An exciton in a dielectric quantum well

Both carriers lie in the midplane of a slab of width L = 4, with 3/2 times its surroundings' permittivity, so v = 1/r + 2Σ 0.2ⁿ/√(r² + 16n²) over n ≥ 1. In excitonic units the relative motion in the continuum plane has H = −½∇² + V, with V = −v. Enclose E, the third level with angular momentum m = 1.

Bounds are rounded outwards (lower ones down, upper ones up), and coefficients so as to lower each tangent and raise the parabola. Gaps and percentages come from the printed numbers.

On radial functions, with measure r dr, H = −½(d²/dr² + (1/r)d/dr) + 0.5/r² + V. Near 0, v ≈ 1/r + 0.1116, and far out v ≈ 1.5/r − 7.5/r³. Since V ≥ −1.5/r, the Coulomb level with two nodes, n = 7/2, gives E ≥ −1.5²/(2·3.5²) = −9/98. V is convex in 1/r, so it lies above its tangent at r = 9, −0.0105 − 1.343/r. Hence E ≥ −0.0105 − 1.343²/(2·3.5²) ≥ −0.0842. V is concave in r², so it lies below the parabola −0.0889 + 0.00004699r² that touches at r = 25. Its frequency is ω = √0.00009398, so E ≤ −0.0889 + 6ω ≤ −0.0307.

Some values, each from the unrounded v:
r | r·v | V | tangent | parabola
0.4 | 1.04 | −2.61 | −3.37 | −0.0889
1 | 1.11 | −1.11 | −1.35 | −0.0889
4 | 1.32 | −0.331 | −0.346 | −0.0881
7 | 1.41 | −0.201 | −0.202 | −0.0866
10 | 1.45 | −0.145 | −0.145 | −0.0842
20 | 1.48 | −0.0742 | −0.0777 | −0.0701
40 | 1.50 | −0.0374 | −0.0441 | −0.0137
70 | 1.50 | −0.0214 | −0.0297 | 0.141

Temple's E ≥ ⟨H⟩ − variance/(ρ − ⟨H⟩) needs a floor ρ under all but three levels of m = 1. The tangent at r = 14, with n = 9/2, gives −0.0038 − 1.417²/(2·4.5²) ≥ −0.0534. That is used as ρ.

Lehmann's and Ritz's bounds from r (1 + (α − 2/3)r)exp(−αr), with a geometric sequence of α chosen afresh in each row. The moments (uncertified) are Ritz's, and the variance is that of the mixture with the highest Temple bound. Gaps are relative to the binding at the best upper bound.
functions | first α | ratio | ⟨r⟩ | ⟨v⟩ | variance | lower | upper | gap/binding | seconds, given the α
3 | 0.33 | 1.3 | 14.3 | 0.144 | 9.8e-6 | −0.07588 | −0.07543 | 0.0060 | 0.02
4 | 0.3 | 1.5 | 14.7 | 0.139 | 3.4e-6 | −0.07555 | −0.07539 | 0.0021 | 0.02
5 | 0.3 | 1.2 | 14.4 | 0.142 | 5.4e-7 | −0.075492 | −0.075470 | 2.9e-4 | 0.02
7 | 0.3 | 1.2 | 14.4 | 0.142 | 1.3e-8 | −0.07547122 | −0.07547080 | 5.6e-6 | 0.03
10 | 0.3 | 1.2 | 14.4 | 0.142 | 7.8e-10 | −0.075470882 | −0.075470855 | 3.6e-7 | 0.04

So −0.075470882 ≤ E ≤ −0.075470855. Half of the variance comes from r < 1.2 with three functions, and from r < 30 with 10. Relative to the binding energy, the earlier lower bounds fall short of the best upper one by 22% (Coulomb) and 12% (tangent).

Varying L:
L | tangent | parabola | lower | upper
1.4 | −0.0906 | −0.031 | −0.083657 | −0.083655
2.8 | −0.0872 | −0.0309 | −0.078574 | −0.078573
4 | −0.0842 | −0.0307 | −0.075471 | −0.075470
5.6 | −0.0802 | −0.0303 | −0.072231 | −0.072230
11.2 | −0.0697 | −0.0286 | −0.064704 | −0.064703